Ising model on the ABC-stacked triangular lattice, with J₁, J₂, J₃, J₄ and J₅

The infinite ABC-stacked triangular lattice consists of the integer points (x, y, z) with x − y ≡ z mod 3, with metric R² = x² + xy + y² + 4z². Each site has a spin σ = ±1, and H = Σ J σᵢσⱼ, counting each pair once, with couplings labelled by symmetry class.

class | R² | example | pairs per site
1 | 3 | (0,0,0) to (1,1,0) | 3
2 | 5 | (0,0,0) to (1,0,1) | 3
3 | 8 | (0,0,0) to (0,2,1) | 3
4 | 9 | (0,0,0) to (3,0,0) | 3
5 | 11 | (0,0,0) to (2,1,1) | 6

Bound the ground-state energy per site, E₀, for (J₁, J₂, J₃, J₄, J₅) = (3, −3, 1, −1, 2), (6, −3, −1, 3, 2), (20, 17, 7, 11, −3), (5, 1, 2, −1, 1) and (8, 2, −1, −3, −1).

With spatial averages C = ⟨σᵢσⱼ⟩, the energy per site is E = 3J₁C₁ + 3J₂C₂ + 3J₃C₃ + 3J₄C₄ + 6J₅C₅. An inequality that holds in every state of a small cluster can be averaged over all the cluster's symmetry images. That makes it a linear constraint on these moments in any configuration, periodic or not. Below, a, b, c, … are the values on a cluster's sites, in order, and brackets give the classes of their pairs. Each step adds a constraint that the last optimum violates, and minimizes E again. The steps were picked from a wider search, with the final certificate known.

For (3, −3, 1, −1, 2), E = 9C₁ − 9C₂ + 3C₃ − 3C₄ + 12C₅. Term by term, E ≥ −36 at the moments (C₁, C₂, C₃, C₄, C₅) = (−1, 1, −1, 1, −1).
On the triangle a (0,0,0), b (−1,2,0), c (2,1,1) [ab in class 1; ac, bc in 5], ⟨(a+b+c)²⟩ = 3 + 2C₁ + 4C₅ ≥ 1, as the sum is odd, so L₁ = 1 + C₁ + 2C₅ ≥ 0. It was −2 at the last optimum; now linear programming gives E ≥ −24 at (−1, 1, −1, 1, 0).
On the triangle a (0,0,0), b (1,1,0), c (1,0,1) [ab in 1; ac, bc in 2], (a+b−c)² ≥ 1 gives L₂ = 1 + C₁ − 2C₂ ≥ 0. It was −2; now E ≥ −18 at (1, 1, −1, 1, −1).
On (0,0,0), (0,3,0), (1,0,1) [ac in 2; ab in 4; bc in 5], (b+c−a)² ≥ 1 gives L₃ = 1 − C₂ − C₄ + C₅ ≥ 0. It was −2; now E ≥ −15 at (−1, 0, −1, 1, 0).
On (0,0,0), (2,1,1), (0,2,1) [bc in 1; ac in 3; ab in 5], (a+b+c)² ≥ 1 gives L₄ = 1 + C₁ + C₃ + C₅ ≥ 0. It was −1; now E ≥ −12 at (−1, 0, 0, 1, 0).
The certificate is E + 12 = 3L₁ + 3L₂ + 3L₃ + 3L₄, in which no term is negative. From above, a search of periodic cells suggests σ = −1 only where y ≡ 0, 1 mod 4 (4-site cell). Per cell 8 of 12, 4 of 12, 8 of 12, 4 of 12 and 16 of 24 pairs are antiparallel, and the moments are (−1/3, 1/3, −1/3, 1/3, −1/3), so E₀ = −12.
Relative to the ordering energy (a uniformly random configuration’s energy minus this one’s), 12, the gap went 200%, 100%, 50%, 25%, 0, and dropping one constraint reopens it to 50% (L₁), 50% (L₂), 50% (L₃) or 25% (L₄). The simpler choice of σ = −1 only where y ≡ 0 mod 3 (3-site cell) has moments (−1/3, 1/9, 1/9, 1, 1/9), so the certificate's nonzero terms are L₁ = 8/9, L₂ = 4/9 and L₄ = 8/9, and it lies 3·(8/9) + 3·(4/9) + 3·(8/9) = 20/3 above the lower bound.

For (6, −3, −1, 3, 2), E = 18C₁ − 9C₂ − 3C₃ + 9C₄ + 12C₅. With L₁ to L₄, E ≥ −30 at (−1, 0, 1, −1, 0).
On (0,0,0), (3,0,0), (0,3,0) [all pairs in class 4], (a+b+c)² ≥ 1 gives L₅ = 1 + 3C₄ ≥ 0. It was −2; now E ≥ −24 at (−1, 0, 1, −1/3, 0).
On (2,−1,0), (0,0,0), (1,1,0) [all pairs in class 1], (a+b+c)² ≥ 1 gives L₆ = 1 + 3C₁ ≥ 0. It was −2; now E ≥ −19 at (−1/3, 1/3, 1, −1/3, −1/3).
On (0,0,0), (1,1,0), (0,2,1) [ab in 1; bc in 2; ac in 3], (a+b−c)² ≥ 1 gives L₇ = 1 + C₁ − C₂ − C₃ ≥ 0. It was −2/3; now E ≥ −17 at (−1/3, 1/3, 1/3, −1/3, −1/3).
On a (2,−1,0), b (0,0,0), c (3,0,0), d (1,1,0), e (1,0,1) [ab, ac, ad, bd, cd in 1; ae, be, de in 2; ce in 3; bc in 4], ⟨(a+b+c+d−e)²⟩ = 5 + 10C₁ − 6C₂ − 2C₃ + 2C₄ ≥ 1, so L₈ = 2 + 5C₁ − 3C₂ − C₃ + C₄ ≥ 0. It was −4/3; now E ≥ −43/3 at (1/9, 5/9, 5/9, −1/3, −5/9).
On a (0,0,0), b (1,1,0), c (−1,2,0), d (1,0,1), e (0,2,1) [ab, ac, bc, de in 1; ad, bd, be, ce in 2; ae, cd in 3], ⟨(a+b+c−d−e)²⟩ = 5 + 8C₁ − 8C₂ − 4C₃ ≥ 1, so L₉ = 1 + 2C₁ − 2C₂ − C₃ ≥ 0. It was −4/9; now E ≥ −69/5 at (−1/15, 7/15, −1/15, −1/3, −7/15).
On a (2,−1,0), b (0,0,0), c (3,0,0), d (1,0,1), e (0,2,1) [ab, ac, de in 1; ad, bd in 2; be, cd in 3; bc in 4; ae, ce in 5], ⟨(a+b+c−d+e)²⟩ = 5 + 2C₁ − 4C₂ + 2C₄ + 4C₅ ≥ 1, so L₁₀ = 2 + C₁ − 2C₂ + C₄ + 2C₅ ≥ 0. It was −4/15; now E ≥ −41/3 at (−1/9, 1/3, 1/9, −1/3, −4/9).
The certificate is E + 41/3 = (11/2)L₁ + (13/6)L₅ + 2L₈ + L₉ + (1/2)L₁₀. Take σ = −1 only at (0,1,−1), (0,0,0), (0,3,0), (1,4,0), (4,0,1), (0,2,1), with periods (2,2,0), (−1,0,2), (5,−4,0) (12-site cell). Per cell 20 of 36, 12 of 36, 16 of 36, 24 of 36 and 52 of 72 pairs are antiparallel, which matches the optimum, so E₀ = −41/3.
Relative to the ordering energy, 41/3, the gap went 120%, 76%, 39%, 24%, 4.9%, 0.98%, 0, and dropping one constraint reopens it to 54% (L₁), 32% (L₅), 9.8% (L₈), 2.4% (L₉) or 0.98% (L₁₀). For general couplings the multipliers are (J₁ + 3J₂ − 4J₃ + 5J₅)/2 on L₁, (3J₂ + 6J₄ + J₅ − J₁ − 8J₃)/6 on L₅, J₁ + 2J₃ − J₅ on L₈, J₅ − J₁ − 5J₃ on L₉ and (4J₃ + J₅ − J₁ − 3J₂)/2 on L₁₀. Varying J₄ alone, the proof holds for J₄ ≥ 5/6.

For (20, 17, 7, 11, −3), E = 60C₁ + 51C₂ + 21C₃ + 33C₄ − 18C₅. With L₁ to L₁₀, E ≥ −121 at (−1/3, −1, −1, −1/3, 1).
On the sites of L₂, (a+b+c)² ≥ 1 gives L₁₁ = 1 + C₁ + 2C₂ ≥ 0. It was −4/3; now E ≥ −87 at (−1/3, −1/3, −1, −1/3, 1).
On the sites of L₇, (a+b+c)² ≥ 1 gives L₁₂ = 1 + C₁ + C₂ + C₃ ≥ 0. It was −2/3; now E ≥ −73 at (−1/3, −1/3, −1/3, −1/3, 1).
On the sites of L₁, (a+b−c)² ≥ 1 gives L₁₃ = 1 + C₁ − 2C₅ ≥ 0. It was −4/3; now E ≥ −61 at (−1/3, −1/3, −1/3, −1/3, 1/3).
On the sites of L₉, ⟨(a+b+c+d+e)²⟩ = 5 + 8C₁ + 8C₂ + 4C₃ ≥ 1, so L₁₄ = 1 + 2C₁ + 2C₂ + C₃ ≥ 0. It was −2/3; now E ≥ −47 at (−1/3, −1/3, 1/3, −1/3, 1/3).
On the sites of L₈, ⟨(a+b+c+d+e)²⟩ = 5 + 10C₁ + 6C₂ + 2C₃ + 2C₄ ≥ 1, so L₁₅ = 2 + 5C₁ + 3C₂ + C₃ + C₄ ≥ 0. It was −2/3; now E ≥ −229/5 at (−1/15, −7/15, 1/15, −1/3, 7/15).
On the sites of L₁₀, ⟨(a+b+c+d−e)²⟩ = 5 + 2C₁ + 4C₂ + 2C₄ − 4C₅ ≥ 1, so L₁₆ = 2 + C₁ + 2C₂ + C₄ − 2C₅ ≥ 0. It was −4/15; now E ≥ −45 at (−1/9, −1/3, −1/9, −1/3, 4/9).
The certificate is E + 45 = 9L₅ + 6L₁₃ + 18L₁₄ + 3L₁₅ + 3L₁₆. Take σ = −1 only where 7x + 2y − z ≡ 0, 3, 9 mod 18 (6-site cell). Per cell 10 of 18, 12 of 18, 10 of 18, 12 of 18 and 10 of 36 pairs are antiparallel, which matches the optimum, so E₀ = −45.
Relative to the ordering energy, 45, the gap went 169%, 93%, 62%, 36%, 4.4%, 1.8%, 0, and dropping one constraint reopens it to 40% (L₅), 18% (L₁₃), 13% (L₁₄), 4.4% (L₁₅) or 1.8% (L₁₆). As C₂ = −1/3 − (1/6)L₅ − (1/2)L₁₃ + (1/2)L₁₆, any configuration within ε of E₀ has −1/3 − (1/12)ε ≤ C₂ ≤ −1/3 + (1/6)ε.

For (5, 1, 2, −1, 1), E = 15C₁ + 3C₂ + 6C₃ − 3C₄ + 6C₅. With L₁ to L₁₆, E ≥ −11 at (−1/3, 0, −1/3, 2/3, −1/3).
On a (2,−1,0), b (0,0,0), c (1,1,0), d (2,1,1), e (0,2,1) [ab, ac, bc, de in 1; cd, ce in 2; ad, be in 3; ae, bd in 5], ⟨(a+b+c+d+e)²⟩ = 5 + 8C₁ + 4C₂ + 4C₃ + 4C₅ ≥ 1, so L₁₇ = 1 + 2C₁ + C₂ + C₃ + C₅ ≥ 0. It was −1/3, but (−1/3, 1/3, −1, 1, 1/3) still reaches −11.
On (0,0,0), (3,0,0), (0,2,1) [ac in 3; ab in 4; bc in 5], (a−b+c)² ≥ 1 gives L₁₈ = 1 + C₃ − C₄ − C₅ ≥ 0. It was −4/3; now E ≥ −29/3 at (−1/3, −1/9, −1/9, 1, −1/9).
The certificate is E + 29/3 = 2L₃ + (5/3)L₆ + 5L₁₇ + L₁₈. Take σ = −1 only where 2x + z ≡ 0, 1, 3 mod 6 (6-site cell). Per cell 12 of 18, 10 of 18, 10 of 18, 0 of 18 and 20 of 36 pairs are antiparallel, which matches the optimum, so E₀ = −29/3.
Relative to the ordering energy, 29/3, the gap went 14%, 14%, 0, and dropping one constraint reopens it to 14% (L₃), 8.6% (L₆), 14% (L₁₇) or 14% (L₁₈). For general couplings the multipliers are J₂ − 2J₃ − 3J₄ + 2J₅ on L₃, (3J₁ − 2J₂ − 2J₃ − 4J₅)/3 on L₆, 3J₂ − 3J₃ − 3J₄ on L₁₄, 4J₃ + 3J₄ + 2J₅ − 2J₂ on L₁₇ and 2J₃ − J₂ − 2J₅ on L₁₈. Varying J₃ alone, the proof holds for 3/2 ≤ J₃ ≤ 2.

For (8, 2, −1, −3, −1), E = 24C₁ + 6C₂ − 3C₃ − 9C₄ − 6C₅. With L₁ to L₁₈, E ≥ −24 at (−1/3, −1/3, 1, 1, 1/3).
On the sites of L₃, (a−b+c)² ≥ 1 gives L₁₉ = 1 + C₂ − C₄ − C₅ ≥ 0. It was −2/3; now E ≥ −20 at (−1/3, −1/3, 1, 1, −1/3).
On the sites of L₁₈, (b+c−a)² ≥ 1 gives L₂₀ = 1 − C₃ − C₄ + C₅ ≥ 0. It was −4/3; now E ≥ −18 at (−1/3, −1/3, 1, 1/3, 1/3).
On (0,0,0), (3,0,0), (1,0,1) [ac in 2; bc in 3; ab in 4], (a−b+c)² ≥ 1 gives L₂₁ = 1 + C₂ − C₃ − C₄ ≥ 0. It was −2/3; now E ≥ −52/3 at (−1/3, 1/9, 1/9, 1, 1/9).
The certificate is E + 52/3 = (22/3)L₆ + L₉ + 7L₁₉ + L₂₀ + L₂₁. Take σ = −1 only where y ≡ 0 mod 3 (3-site cell). Per cell 6 of 9, 4 of 9, 4 of 9, 0 of 9 and 8 of 18 pairs are antiparallel, which matches the optimum, so E₀ = −52/3.
Relative to the ordering energy, 52/3, the gap went 38%, 15%, 3.8%, 0, and dropping one constraint reopens it to 21% (L₆), 3.8% (L₉), 3.8% (L₁₉) or 3.8% (L₂₁). Dropping just L₂₀ costs nothing. For general couplings the multipliers are (3J₁ + 2J₂ + 2J₃ + 4J₅)/3 on L₆, −J₂ − J₃ − 2J₅ on L₉, 2J₃ − J₂ − 3J₄ − 2J₅ on L₁₉, 2J₃ + 4J₅ − J₂ − 3J₄ on L₂₀ and 2J₂ − 4J₃ + 3J₄ − 2J₅ on L₂₁. Varying J₅ alone, the proof holds for −5/4 ≤ J₅ ≤ −1/2. Above −1/2 the structure is beaten by σ = −1 only where 2x + z ≡ 0, 1, 3 mod 6 (6-site cell), with moments (−1/3, −1/9, −1/9, 1, −1/9).

The searches whose results were kept took 0.1 s, with candidate clusters and inequalities already listed.